A lower bound from an effective Hamiltonian: 3 electrons in 6 orbitals of the radical [Li][N][Li]

The radical Li₂N (SMILES [Li][N][Li], with its heavy atoms numbered from the left). It lies along z. Bond lengths in Å: Li1–N, N–Li3 1.70. We keep 3 electrons in 6 localized ROHF/6-31G orbitals of the doublet, and freeze the other 10. Filled in the mean field: 1 = πx(Li1–N–Li3). Half filled: 2 = py(N). Empty: 3 = py(Li1), 4 = πx*(Li1–N), 5 = πx*(N–Li3), 6 = σ*(Li1–N).
H = Σ h_pq E_pq + ½ Σ (pq|rs) (E_pq E_rs − δ_qr E_ps), where E_pq = a†_p↑ a_q↑ + a†_p↓ a_q↓. It is defined by these rounded integrals, in millihartree, with h_pq = h_qp and (pq|rs) = (qp|rs) = (rs|pq). Any others are small, and are set to zero.
h11 = −1130, h22 = −1209, h33 = −471, h44 = −512, h55 = −512, h66 = −525, h14 = 203, h15 = −203, h23 = 132, h45 = 86
(11|11) = 468, (11|22) = 463, (11|33) = 210, (11|44) = 244, (11|55) = 244, (11|66) = 293, (22|22) = 560, (22|33) = 227, (22|44) = 241, (22|55) = 241, (22|66) = 309, (33|33) = 219, (33|44) = 197, (33|55) = 136, (33|66) = 214, (44|44) = 223, (44|55) = 149, (44|66) = 221, (55|55) = 223, (55|66) = 171, (66|66) = 263
(12|12) = 23, (14|14) = 49, (15|15) = 49, (16|16) = 15, (23|23) = 30, (24|24) = 4, (25|25) = 4, (26|26) = 13, (34|34) = 11, (36|36) = 28, (45|45) = 12, (46|46) = 26, (56|56) = 4
(11|14) = −102, (11|15) = 102, (11|23) = −68, (11|45) = −51, (22|14) = −105, (22|15) = 105, (22|23) = −91, (22|45) = −52, (33|14) = −5, (33|15) = 30, (33|45) = −7, (44|14) = −11, (44|15) = 40, (44|23) = −11, (44|45) = −11, (55|14) = −40, (55|15) = 11, (55|23) = −27, (55|45) = −11, (66|14) = −28, (66|15) = 54, (66|23) = −21, (66|45) = −20
(12|13) = −4, (12|24) = −8, (12|25) = 8, (12|34) = 5, (14|15) = −35, (14|23) = 31, (14|45) = 21, (15|23) = −23, (15|45) = −21, (16|46) = 10, (23|45) = 14, (24|25) = −4, (26|36) = 8

The aim is a lower bound on the lowest doublet level of one symmetry from a small matrix. The search is for the few configurations that have to be treated exactly. The exact low levels and their states were computed first, by diagonalization. No proof relies on them, but they were used to pose the problem, and help to choose the symmetry, where to start, which bounds to try or keep and when to stop. A ket such as |ud0u00⟩ is the normalized, spin-adapted configuration with those occupations n1, n2, …, where u and d are single electrons that raise and lower the running spin by ½ (Condon–Shortley phases, creators in orbital order). Numbers are shown rounded, so 0.00 need not be exactly zero, and bounds are rounded outwards. Any number whose inputs aren't all shown comes from unrounded values, and a list of the lowest or largest may stop within a tie.

Setting up
Every term of H conserves the parity of n6 and of n2 + n3. E₁ ≤ E₂ ≤ … are the levels of H on the 22 doublet configurations of 3 electrons with n6 even and n2 + n3 odd.
Measure energies from ⟨2u0000|H|2u0000⟩ = 2h11 + h22 + (11|11) + 2(11|22) − (12|12) = −2·1130 − 1209 + 468 + 2·463 − 23 = −2098. The mean field of |2u0000⟩, F_pq = h_pq + Σ_r n_r [(pq|rr) − ½(pr|rq)], has F11 = −210.5, F22 = −26, F33 = 161, F44 = 166, F55 = 166, F66 = 348.5, F23 = −45.5 and F45 = −31.
The lowest diagonal energies:
  |2u0000⟩ at 0
  ⟨ud0u00|H|ud0u00⟩ = F44 − F11 − (11|44) + 1.5(12|12) + ½(14|14) = 166 + 210.5 − 244 + 1.5·23 + ½·49 = 191.5 (πx → πx*(Li1–N))
  ⟨ud00u0|H|ud00u0⟩ = F55 − F11 − (11|55) + 1.5(12|12) + ½(15|15) = 166 + 210.5 − 244 + 1.5·23 + ½·49 = 191.5 (πx → πx*(N–Li3))
  |02u000⟩ at 193, |uu0d00⟩ at 198.5, |uu00d0⟩ at 198.5

Round 1
Gershgorin's theorem, with positive weights w, comes from a square (w_g c_f ± w_f c_g)² in the amplitudes of each two coupled configurations. Outside a chosen model space, it puts H above the diagonal matrix G_f = H_ff − R_f/w_f, with R_f = Σ |H_fg| w_g over the others outside. If the model space has m configurations, then by min-max level m + 1 is at least the lowest row G_f.
Take |2u0000⟩ as the model space. To reach a target t, start at w = 1 and keep raising each weight to the first whole number above R_f/(H_ff − t).
Take the target t = 0.2 H_ff − 150, the best for the fold below of ten that were tried, each raised by bisection as far as limited weights allow. Eight rows fall short, the worst needing 504/309 = 1.6 for |uu0d00⟩, 460/309 = 1.5 for |uu00d0⟩ and 627/354 = 1.8 for |20u000⟩. The weights settle at 31 for |20u000⟩; 30 for |uu0d00⟩; 27 for |uu00d0⟩; 22 for |ud0u00⟩; 20 for |ud00u0⟩ and |u0ud00⟩; 2 to 18 for 15 more. For example:
  |20u000⟩: 255 − (117.6·20 to |u0ud00⟩ + 87·18 to |u0u0d0⟩ + 6881 to 13 others)/31 = −93
Let i and j run over a model space, and on the span of the other configurations let H be at least a diagonal matrix with entries b_f > e. Completing the square in their amplitudes folds them into the effective Hamiltonian M_ij = H_ij − Σ_f H_if H_fj/(b_f − e) (Löwdin's partitioning). As H − e has no more negative eigenvalues than M − e, and M falls as e rises, level k is at least the lesser of e and M's k-th eigenvalue.
Fold into |2u0000⟩, with b_f = 0.2 H_ff − 150 and e = −127. This e is a round value near the best one, which was found numerically. The largest terms:
  |u0ud00⟩: coupling −38; H_ff = 666, b_f − e = 110
  |0u0200⟩: coupling 49; H_ff = 566, b_f − e = 90
  |0u0ud0⟩: coupling −43; H_ff = 500, b_f − e = 77
  |0u0020⟩: coupling 49; H_ff = 566, b_f − e = 90
Then:
  M11 = 0 − 49²/90 − 49²/90 − 43²/77 − … = −129.64
So E₁ ≥ −129.7.
A configuration with the coupling v to M's eigenvector costs the bound v²/(b_f − e), against a second-order estimate of v²/(H_ff − e). Moving it into the model space should save about the difference, but moving in a low configuration may instead raise every b_f.
Candidates:
  |uu0d00⟩: H_ff = 198.5, v = 4.9, cost 1.4, estimate 0.074
  |uu00d0⟩: H_ff = 198.5, v = −4.9, cost 1.4, estimate 0.074
  |0u0200⟩: H_ff = 566, v = 49, cost 27, estimate 3.5
  |0u0ud0⟩: H_ff = 500, v = −43, cost 24, estimate 2.9
  |0u0020⟩: H_ff = 566, v = 49, cost 27, estimate 3.5
Moving in each pair, with a new scan of the targets for each:
  |uu0d00⟩ and |uu00d0⟩, with t = −10: E₁ ≥ −95
  |uu0d00⟩ and |0u0200⟩, with t = 0.2 H_ff − 90: E₁ ≥ −94
  |uu0d00⟩ and |0u0ud0⟩, with t = −40: E₁ ≥ −107
  |uu0d00⟩ and |0u0020⟩, with t = −20: E₁ ≥ −114
  |uu00d0⟩ and |0u0200⟩, with t = −50: E₁ ≥ −87
  |uu00d0⟩ and |0u0ud0⟩, with t = −60: E₁ ≥ −102
  |uu00d0⟩ and |0u0020⟩, with t = −60: E₁ ≥ −90
  |0u0200⟩ and |0u0ud0⟩, with t = −80: E₁ ≥ −98
  |0u0200⟩ and |0u0020⟩, with t = −70: E₁ ≥ −99
  |0u0ud0⟩ and |0u0020⟩, with t = −80: E₁ ≥ −107

Round 2
Take |2u0000⟩, |uu00d0⟩ and |0u0200⟩ as the model space.
Take the target t = −50. Five rows fall short, the worst needing 291/241.5 = 1.2 for |ud0u00⟩, 351/248.5 = 1.4 for |uu0d00⟩ and 599/305 = 2.0 for |20u000⟩. The weights settle at 6 for |20u000⟩; 5 for |uu0d00⟩; 4 for |ud0u00⟩, |ud00u0⟩ and |u0ud00⟩; 2 to 3 for 11 more; 1 elsewhere. For example:
  |20u000⟩: 255 − (117.6·4 to |u0ud00⟩ + 87·3 to |u0u0d0⟩ + 1065 to 12 others)/6 = −44
Fold into |2u0000⟩, |uu00d0⟩ and |0u0200⟩, with b_f = G_f and e = −87. The largest terms:
  |uu0d00⟩: couplings 4.9, −36.5, −116; H_ff = 198.5, b_f − e = 54
  |ud0u00⟩: couplings −8.5, −27, −56; H_ff = 191.5, b_f − e = 62
  |0u0ud0⟩: couplings −43, −55.5, 28; H_ff = 500, b_f − e = 170
  |0u0020⟩: couplings 49, 116, 12; H_ff = 566, b_f − e = 220
  |00u200⟩: couplings 0, 0, 110; H_ff = 1209, b_f − e = 101
Then:
  M11 = 0 − 49²/220 − 43²/170 − 28²/100 − … = −51.5
  M22 = 198.5 − 116²/220 − 36.5²/54 − 39²/77 − … = 14.9
  M33 = 566 − 116²/54 − 110²/101 − 56²/62 − … = 115.8
  M23 = −25.7 − 36.5·116/54 − 27·56/62 + 55.5·28/170 + … = −115.4
  M12 = −4.9 − 49·116/220 − 43·55.5/170 − 28·41/100 + … = −55.9
M's lower triangle:
  |2u0000⟩: −51.5
  |uu00d0⟩: −55.9, 14.9
  |0u0200⟩: 48.4, −115.44, 115.8
Its eigenvalues are −86.0, −45.6 and 210.7. So E₁ ≥ −87.
The eigenvector for E₁ is (0.77, 0.62, 0.17). Candidates:
  |20u000⟩: H_ff = 255, v = 17.47, cost 7.2, estimate 0.89
  |uu0d00⟩: H_ff = 198.5, v = −39, cost 28, estimate 5.3
  |u0u0d0⟩: H_ff = 599.5, v = 47, cost 22, estimate 3.2
  |0u0020⟩: H_ff = 566, v = 112, cost 57, estimate 19
Moving in each pair, with a new scan of the targets for each:
  |20u000⟩ and |uu0d00⟩, with t = 80: E₁ ≥ −60.6
  |20u000⟩ and |u0u0d0⟩, with t = 0.3 H_ff − 40: E₁ ≥ −64.9
  |20u000⟩ and |0u0020⟩, with t = 0.2 H_ff: E₁ ≥ −65.1
  |uu0d00⟩ and |u0u0d0⟩, with t = −20: E₁ ≥ −64.0
  |uu0d00⟩ and |0u0020⟩, with t = 0: E₁ ≥ −63.2
  |u0u0d0⟩ and |0u0020⟩, with t = 0: E₁ ≥ −59.1

Round 3
Take |2u0000⟩, |uu00d0⟩, |0u0200⟩, |u0u0d0⟩ and |0u0020⟩ as the model space.
Take the target t = 0. Six rows fall short, the worst needing 276/191.5 = 1.4 for |ud0u00⟩, 312/198.5 = 1.6 for |uu0d00⟩ and 512/255 = 2.0 for |20u000⟩. The weights settle at 8 for |uu0d00⟩ and |20u000⟩; 6 for |ud0u00⟩; 5 for |ud00u0⟩ and |u0ud00⟩; 2 to 4 for 9 more; 1 elsewhere. For example:
  |20u000⟩: 255 − (117.6·5 to |u0ud00⟩ + 37.97·8 to |uu0d00⟩ + 1136 to 11 others)/8 = 2
Fold into |2u0000⟩, |uu00d0⟩, |0u0200⟩, |u0u0d0⟩ and |0u0020⟩, with b_f = G_f and e = −59.1. The largest terms:
  |20u000⟩: couplings 0, 28, 0, 87, 0; H_ff = 255, b_f − e = 61
  |uu0d00⟩: couplings 4.9, −36.5, −116, 14, 26; H_ff = 198.5, b_f − e = 80
  |ud0u00⟩: couplings −8.5, −27, −56, 0, 15; H_ff = 191.5, b_f − e = 62
  |ud00u0⟩: couplings 8.5, 39, −15, 0, 56; H_ff = 191.5, b_f − e = 60
  |00uud0⟩: couplings 0, −31, 17, −147.5, 17; H_ff = 1080, b_f − e = 156
  |00u020⟩: couplings 0, 28, 0, 198, 78; H_ff = 1098, b_f − e = 379
Then:
  M11 = 0 − 43²/116 − 38²/130 − 22²/94 − … = −42.1
  M22 = 198.5 − 55.5²/116 − 39²/60 − 36.5²/80 − … = 93.2
  M33 = 566 − 116²/80 − 56²/62 − 110²/266 − … = 268.4
  M44 = 599.5 − 147.5²/156 − 87²/61 − 198²/379 − … = 192.8
  M24 = 41 − 28·87/61 − 31·147.5/156 − 28·198/379 + … = −50.5
M's lower triangle:
  |2u0000⟩: −42.1
  |uu00d0⟩: −24.8, 93.23
  |0u0200⟩: 48.9, −76.07, 268.4
  |u0u0d0⟩: 8.3, −50.5, 46.86, 192.8
  |0u0020⟩: 53.9, 109.9, 63.7, −0.2, 471.0
Its eigenvalues are −59.0, 28.5, 168.1, 331.6 and 514.1. So E₁ ≥ −59.1.
The eigenvector for E₁ is (0.96, 0.23, −0.07, 0.03, −0.14). Candidates:
  |20u000⟩: H_ff = 255, v = 8.9, cost 1.3, estimate 0.25
  |uu0d00⟩: H_ff = 198.5, v = 0.81, cost 0.008, estimate 0.003
  |u0ud00⟩: H_ff = 666, v = −31, cost 7.3, estimate 1.3
  |u0du00⟩: H_ff = 606, v = −20.2, cost 4.4, estimate 0.61
  |0u0ud0⟩: H_ff = 500, v = −61, cost 32, estimate 6.7
Moving in each pair, with a new scan of the targets for each:
  |20u000⟩ and |uu0d00⟩, with t = 0.3 H_ff + 20: E₁ ≥ −42.9
  |20u000⟩ and |u0ud00⟩, with t = 0.4 H_ff − 30: E₁ ≥ −35.5
  |20u000⟩ and |u0du00⟩, with t = 0.4 H_ff − 30: E₁ ≥ −37.3
  |20u000⟩ and |0u0ud0⟩, with t = 0.3 H_ff − 20: E₁ ≥ −36.2
  |uu0d00⟩ and |u0ud00⟩, with t = 60: E₁ ≥ −38.0
  |uu0d00⟩ and |u0du00⟩, with t = 0.3 H_ff: E₁ ≥ −42.6
  |uu0d00⟩ and |0u0ud0⟩, with t = −10: E₁ ≥ −43.1
  |u0ud00⟩ and |u0du00⟩, with t = 0.4 H_ff − 30: E₁ ≥ −38.7
  |u0ud00⟩ and |0u0ud0⟩, with t = 40: E₁ ≥ −37.5
  |u0du00⟩ and |0u0ud0⟩, with t = 0.2 H_ff − 10: E₁ ≥ −41.1

Round 4
Take |2u0000⟩, |uu00d0⟩, |0u0200⟩, |u0u0d0⟩, |0u0020⟩, |20u000⟩ and |u0ud00⟩ as the model space.
Take the target t = 0.4 H_ff − 30. Six rows fall short, the worst needing 261/145 = 1.8 for |ud0u00⟩, 202/145 = 1.4 for |ud00u0⟩ and 217/149 = 1.5 for |uu0d00⟩. The weights settle at 21 for |ud0u00⟩; 19 for |uu0d00⟩; 18 for |ud00u0⟩; 15 for |0u0du0⟩; 13 for |u0d0u0⟩; 12 for |u0du00⟩; 10 for |00udu0⟩; 2 to 8 for 6 more; 1 elsewhere. For example:
  |ud0u00⟩: 191.5 − (39·19 to |uu0d00⟩ + 46·15 to |0u0du0⟩ + 1570 to 9 others)/21 = 49
Fold into |2u0000⟩, |uu00d0⟩, |0u0200⟩, |u0u0d0⟩, |0u0020⟩, |20u000⟩ and |u0ud00⟩, with b_f = 0.4 H_ff − 30 and e = −35.5. The largest terms:
  |uu0d00⟩: couplings 4.9, −36.5, −116, 14, 26, −38, 57; H_ff = 198.5, b_f − e = 85
  |ud0u00⟩: couplings −8.5, −27, −56, 0, 15, −15, 0; H_ff = 191.5, b_f − e = 82
  |ud00u0⟩: couplings 8.5, 39, −15, 0, 56, 16, 0; H_ff = 191.5, b_f − e = 82
  |0u0ud0⟩: couplings −43, −55.5, 28, −26, 33, 0, 11.5; H_ff = 500, b_f − e = 205.5
  |00u200⟩: couplings 0, 0, 110, −26, 0, 49, −229; H_ff = 1209, b_f − e = 489
  |00uud0⟩: couplings 0, −31, 17, −147.5, 17, −43, 45.5; H_ff = 1080, b_f − e = 437.5
  |00u020⟩: couplings 0, 28, 0, 198, 78, 49, 26; H_ff = 1098, b_f − e = 445
Then:
  M11 = 0 − 43²/205.5 − 25²/202 − 22²/248 − … = −18.1
  M22 = 198.5 − 39²/82 − 36.5²/85 − 55.5²/205.5 − … = 134.9
  M33 = 566 − 116²/85 − 56²/82 − 110²/489 − … = 328.5
  M44 = 599.5 − 198²/445 − 147.5²/437.5 − 42²/226 − … = 440.7
  M37 = −31.8 + 116·57/85 + 110·229/489 + 25·33/248 + … = 92.8
M's lower triangle:
  |2u0000⟩: −18.1
  |uu00d0⟩: −18.95, 134.9
  |0u0200⟩: 56.43, −80.1, 328.52
  |u0u0d0⟩: 16.7, 17.0, 30.8, 440.7
  |0u0020⟩: 50.4, 109.7, 60.2, −4.4, 495.5
  |20u000⟩: −11.8, −6.9, −75.13, 45.5, −6.9, 179.55
  |u0ud00⟩: −31.8, 41.42, 92.78, 0.5, −27.1, −47.77, 471.56
Its lowest eigenvalues are −35.4, 47.0, 153.1, 342.8 and 451.3. So E₁ ≥ −35.5.

A trial state for E₁
Let ψ be the normalized lowest state in a trial space of selected configurations, with the mean μ (an upper bound), the residual r = (H − μ)ψ and the variance σ² = |r|². Select |2u0000⟩, |uu00d0⟩, |0u0200⟩, |u0u0d0⟩, |0u0020⟩, |20u000⟩ and |u0ud00⟩. Then μ = −12.37 and σ² = 4470. Here ψ = 0.99|2u0000⟩ − 0.09|0u0020⟩ − 0.08|0u0200⟩ + 0.07|uu00d0⟩ + 0.06|u0ud00⟩ − 0.05|u0u0d0⟩ + 0.03|20u000⟩.
The largest |r| are 49 on |0u0ud0⟩, 25 on |0u0du0⟩ and 19 on |u0du00⟩. Totals above each cut:
  above 30: one configuration, gain 4.7, share 54%
  above 20: two configurations, gain 5.9, share 68%
  above 10: eight configurations, gain 7.9, share 96%
  above 5: 11 configurations, gain 8.6, share 99.5%
Here the gains are second-order estimates, and the shares are parts of |r|². Add all above 10, and then any whose new residuals are above it, which takes the trial space from seven to 16 configurations. Then μ = −20.9 and σ² = 237.

Result
So E₁ lies in [−35.5, −20.9], a window of 14.6. Diagonalization gives E₁ = −21.83 and E₂ = 101 (computed).

A second case: 4 electrons in a singlet, with the same Hamiltonian

The aim is a lower bound on the lowest singlet level of one symmetry from a small matrix. The search is for the few configurations that have to be treated exactly. Again the exact levels and states were used to pose the problem, and help to choose the symmetry, where to start, which bounds to try or keep and when to stop.

Setting up
Every term of H conserves the parity of n6 and of n2 + n3. E₁ ≤ E₂ ≤ … are the levels of H on the 37 singlet configurations of 4 electrons with n6 even and n2 + n3 even.
Measure energies from ⟨2ud000|H|2ud000⟩ = 2h11 + h22 + h33 + (11|11) + 2(11|22) + 2(11|33) + (22|33) − (12|12) + (23|23) = −2·1130 − 1209 − 471 + 468 + 2·463 + 2·210 + 227 − 23 + 30 = −1892. The mean field of |2ud000⟩ has F11 = −0.5, F22 = 186, F33 = 270.5, F44 = 357.5, F55 = 302, F66 = 548.5, F15 = 30, F23 = −45.5 and F45 = −38, with the rest at most 5 in size.
The lowest diagonal energies:
  |2ud000⟩ at 0
  ⟨220000|H|220000⟩ = F22 − F33 + ½(22|22) + ½(33|33) − (22|33) − (23|23) = 186 − 270.5 + ½·560 + ½·219 − 227 − 30 = 48 (py(Li1) → py(N))
  |u20d00⟩ at 66, |u200d0⟩ at 66, |udu0d0⟩ at 72.5, |uud0d0⟩ at 109.5

Round 1
Take |2ud000⟩ as the model space.
Take the target t = 0.2 H_ff − 390, the best for the fold below of ten that were tried, each raised by bisection as far as limited weights allow. Six rows fall short, the worst needing 652/428 = 1.5 for |220000⟩, 712/478 = 1.5 for |uud0d0⟩ and 757/518 = 1.5 for |uudd00⟩. The weights settle at 26 for |220000⟩; 24 for |u200d0⟩; 23 for |u20d00⟩; 18 for |uud0d0⟩ and |uudd00⟩; 15 for |020ud0⟩; 12 for |udu0d0⟩; 2 to 11 for 24 more; 1 elsewhere. For example:
  |220000⟩: 48 − (143·24 to |u200d0⟩ + 143·23 to |u20d00⟩ + 4377 to 13 others)/26 = −379
Fold into |2ud000⟩, with b_f = 0.2 H_ff − 390 and e = −445. This e is a round value near the best one, which was found numerically. The largest terms:
  |220000⟩: coupling −129; H_ff = 48, b_f − e = 65
  |u20d00⟩: coupling 57; H_ff = 66, b_f − e = 68
  |u200d0⟩: coupling −46; H_ff = 66, b_f − e = 68
  |uud0d0⟩: coupling 42; H_ff = 109.5, b_f − e = 77
Then:
  M11 = 0 − 129²/65 − 57²/68 − 46²/68 − … = −449.0
So E₁ ≥ −449.
Candidates:
  |220000⟩: H_ff = 48, v = −129, cost 256, estimate 34
  |u20d00⟩: H_ff = 66, v = 57, cost 48, estimate 6.4
  |u200d0⟩: H_ff = 66, v = −46, cost 31, estimate 4.1
Moving in each pair, with a new scan of the targets for each:
  |220000⟩ and |u20d00⟩, with t = −250: E₁ ≥ −337
  |220000⟩ and |u200d0⟩, with t = −240: E₁ ≥ −319
  |u20d00⟩ and |u200d0⟩, with t = −260: E₁ ≥ −390

Round 2
Take |2ud000⟩, |220000⟩ and |u200d0⟩ as the model space.
Take the target t = −240. Seven rows fall short, the worst needing 378/306 = 1.2 for |u20d00⟩, 606/349.5 = 1.7 for |uud0d0⟩ and 686/399.5 = 1.7 for |uudd00⟩. The weights settle at 8 for |uudd00⟩; 7 for |uud0d0⟩; 6 for |u20d00⟩ and |udu0d0⟩; 5 for |020ud0⟩, |udud00⟩ and |202000⟩; 2 to 4 for 17 more; 1 elsewhere. For example:
  |uudd00⟩: 159.5 − (110·4 to |0ud200⟩ + 65·5 to |udud00⟩ + 2087 to 15 others)/8 = −197
Fold into |2ud000⟩, |220000⟩ and |u200d0⟩, with b_f = G_f and e = −319. The largest terms:
  |u20d00⟩: couplings 57, −143, −100; H_ff = 66, b_f − e = 111
  |uud0d0⟩: couplings 42, −40, −66; H_ff = 109.5, b_f − e = 81
  |020ud0⟩: couplings 0, −49, −60; H_ff = 127, b_f − e = 114
  |0udud0⟩: couplings −49, 0, 44; H_ff = 411.5, b_f − e = 121
  |0ud020⟩: couplings 49, 0, −46; H_ff = 418, b_f − e = 119
Then:
  M11 = 0 − 57²/111 − 62²/134 − 46²/93 − … = −168.2
  M22 = 48 − 143²/111 − 49²/95 − 54²/122 − … = −265.6
  M33 = 66 − 100²/111 − 66²/81 − 60²/114 − … = −176.7
  M23 = 142.8 − 143·100/111 − 40·66/81 − 49·60/114 + … = −80.6
  M13 = −46 + 57·100/111 + 42·66/81 + 49·46/119 + … = 95.5
M's lower triangle:
  |2ud000⟩: −168.18
  |220000⟩: −29.53, −265.63
  |u200d0⟩: 95.46, −80.63, −176.68
Its eigenvalues are −318.55, −243.3 and −48.65. So E₁ ≥ −319.
The eigenvector for E₁ is (−0.22, 0.78, 0.59). Candidates:
  |u20d00⟩: H_ff = 66, v = −183, cost 300, estimate 87
  |uudd00⟩: H_ff = 159.5, v = 54, cost 24, estimate 6.1
  |uud0d0⟩: H_ff = 109.5, v = −79, cost 78, estimate 15
  |020ud0⟩: H_ff = 127, v = −74, cost 48, estimate 12
Moving in each pair, with a new scan of the targets for each:
  |u20d00⟩ and |uudd00⟩, with t = −160: E₁ ≥ −232
  |u20d00⟩ and |uud0d0⟩, with t = −150: E₁ ≥ −250
  |u20d00⟩ and |020ud0⟩, with t = 0.2 H_ff − 220: E₁ ≥ −256
  |uudd00⟩ and |uud0d0⟩, with t = −110: E₁ ≥ −237
  |uudd00⟩ and |020ud0⟩, with t = −160: E₁ ≥ −260
  |uud0d0⟩ and |020ud0⟩, with t = −170: E₁ ≥ −254

Round 3
Take |2ud000⟩, |220000⟩, |u200d0⟩, |u20d00⟩ and |uudd00⟩ as the model space.
Take the target t = −160. Six rows fall short, the worst needing 340/232.5 = 1.5 for |udu0d0⟩, 545/269.5 = 2.0 for |uud0d0⟩ and 495/377 = 1.3 for |202000⟩. The weights settle at 7 for |uud0d0⟩; 6 for |udu0d0⟩; 4 for |020ud0⟩, |udud00⟩ and |202000⟩; 2 to 3 for 17 more; 1 elsewhere. For example:
  |uud0d0⟩: 109.5 − (65·6 to |udu0d0⟩ + 80·3 to |0ud020⟩ + 1207 to 12 others)/7 = −153
Fold into |2ud000⟩, |220000⟩, |u200d0⟩, |u20d00⟩ and |uudd00⟩, with b_f = G_f and e = −232. The largest terms:
  |202000⟩: couplings 0, 30, 0, 0, 54; H_ff = 217, b_f − e = 76
  |uud0d0⟩: couplings 42, −40, −66, 17, −43.5; H_ff = 109.5, b_f − e = 79
  |u02d00⟩: couplings 62, 0, 0, 30, 70; H_ff = 623, b_f − e = 183
  |020200⟩: couplings 0, 49, 30, −14, 54; H_ff = 189, b_f − e = 115
  |020ud0⟩: couplings 0, −49, −60, 60, −28; H_ff = 127, b_f − e = 111
  |0ud200⟩: couplings 49, 0, 0, 62, 110; H_ff = 529, b_f − e = 301
Then:
  M11 = 0 − 46²/89 − 42²/79 − 62²/183 − … = −112.1
  M22 = 48 − 49²/111 − 49²/115 − 40²/79 − … = −59.5
  M33 = 66 − 66²/79 − 60²/111 − 46²/119 − … = −83.2
  M44 = 66 − 60²/111 − 62²/301 − 30²/129 − … = −9.3
  M25 = 53.7 − 49·54/115 − 40·43.5/79 − 30·54/76 + … = −46.1
M's lower triangle:
  |2ud000⟩: −112.1
  |220000⟩: −106.5, −59.5
  |u200d0⟩: 39.55, 55.6, −83.2
  |u20d00⟩: 17.95, −84.1, −33.0, −9.33
  |uudd00⟩: −13.3, −46.1, −74.3, −39.26, −67.77
Its eigenvalues are −230.3, −171.6, −48.3, 16.85 and 101.45. So E₁ ≥ −232.
The eigenvector for E₁ is (0.67, 0.64, −0.32, 0.16, 0.13). Candidates:
  |uud0d0⟩: H_ff = 109.5, v = 21, cost 5.5, estimate 1.3
  |udu0d0⟩: H_ff = 72.5, v = −2.4, cost 0.058, estimate 0.019
  |u02d00⟩: H_ff = 623, v = 55.5, cost 17, estimate 3.6
  |u020d0⟩: H_ff = 512, v = −38.2, cost 16, estimate 2.0
  |0ud020⟩: H_ff = 418, v = 44, cost 16, estimate 3.0
Moving in each pair, with a new scan of the targets for each:
  |uud0d0⟩ and |udu0d0⟩, with t = −50: E₁ ≥ −209.3
  |uud0d0⟩ and |u02d00⟩, with t = −60: E₁ ≥ −198.4
  |uud0d0⟩ and |u020d0⟩, with t = −100: E₁ ≥ −199.5
  |uud0d0⟩ and |0ud020⟩, with t = −60: E₁ ≥ −207.1
  |udu0d0⟩ and |u02d00⟩, with t = −80: E₁ ≥ −200.5
  |udu0d0⟩ and |u020d0⟩, with t = 0.4 H_ff − 160: E₁ ≥ −204.3
  |udu0d0⟩ and |0ud020⟩, with t = 0.3 H_ff − 140: E₁ ≥ −209.5
  |u02d00⟩ and |u020d0⟩, with t = 0.3 H_ff − 140: E₁ ≥ −200.0
  |u02d00⟩ and |0ud020⟩, with t = −110: E₁ ≥ −197.0
  |u020d0⟩ and |0ud020⟩, with t = −110: E₁ ≥ −205.4

Round 4
Take |2ud000⟩, |220000⟩, |u200d0⟩, |u20d00⟩, |uudd00⟩, |u02d00⟩ and |0ud020⟩ as the model space.
Take the target t = −110. Six rows fall short, the worst needing 295/182.5 = 1.6 for |udu0d0⟩, 449/219.5 = 2.0 for |uud0d0⟩ and 317/225 = 1.4 for |200ud0⟩. The weights settle at 7 for |uud0d0⟩; 6 for |udu0d0⟩; 4 for |200ud0⟩, |020ud0⟩ and |202000⟩; 2 to 3 for 14 more; 1 elsewhere. For example:
  |uud0d0⟩: 109.5 − (65·6 to |udu0d0⟩ + 40·4 to |202000⟩ + 905 to 10 others)/7 = −98
Fold into |2ud000⟩, |220000⟩, |u200d0⟩, |u20d00⟩, |uudd00⟩, |u02d00⟩ and |0ud020⟩, with b_f = G_f and e = −197. The largest terms:
  |202000⟩: couplings 0, 30, 0, 0, 54, 129, 0; H_ff = 217, b_f − e = 164
  |udud00⟩: couplings −4.9, −31, −9.9, 21, −65, −35, 15; H_ff = 144.5, b_f − e = 98
  |uud0d0⟩: couplings 42, −40, −66, 17, −43.5, 17, −80; H_ff = 109.5, b_f − e = 99
  |020200⟩: couplings 0, 49, 30, −14, 54, 0, 0; H_ff = 189, b_f − e = 101
  |020ud0⟩: couplings 0, −49, −60, 60, −28, 0, 28; H_ff = 127, b_f − e = 106
  |0ud200⟩: couplings 49, 0, 0, 62, 110, 57, 12; H_ff = 529, b_f − e = 254
  |002200⟩: couplings 0, 0, 0, 0, 54, 257, 0; H_ff = 1134, b_f − e = 243
Then:
  M11 = 0 − 42²/99 − 46²/167 − 49²/256 − … = −52.5
  M22 = 48 − 49²/101 − 49²/106 − 49²/109 − … = −59.8
  M33 = 66 − 66²/99 − 60²/106 − 33²/92 − … = −50.9
  M44 = 66 − 60²/106 − 62²/254 − 30²/109 − … = −8.4
  M56 = 69.8 − 54·257/243 − 54·129/164 − 110·57/254 + … = −78.3
M's lower triangle:
  |2ud000⟩: −52.5
  |220000⟩: −110.96, −59.8
  |u200d0⟩: 2.6, 57.04, −50.9
  |u20d00⟩: 31.22, −79.7, −34.7, −8.4
  |uudd00⟩: −11.6, −39.9, −60.54, −27.4, −36.1
  |u02d00⟩: 31.1, −25.0, 19.6, 14.7, −78.3, 176.9
  |0ud020⟩: 78.0, −14.46, −88.5, −6.36, −50.0, 41.1, 269.0
Its lowest eigenvalues are −196.9, −149.8, −45.4, −12.5 and 110.35. So E₁ ≥ −197.

A trial state for E₁
Select |2ud000⟩, |220000⟩, |u200d0⟩, |u20d00⟩, |uudd00⟩, |u02d00⟩ and |0ud020⟩. Then μ = −144.96 and σ² = 7120. Here ψ = 0.76|220000⟩ + 0.53|2ud000⟩ − 0.30|u200d0⟩ + 0.22|u20d00⟩ − 0.07|0ud020⟩ − 0.06|uudd00⟩ − 0.05|u02d00⟩.

Result
So E₁ lies in [−197, −144.9], a window of 52.1. Diagonalization gives E₁ = −163.4 and E₂ = −74 (computed).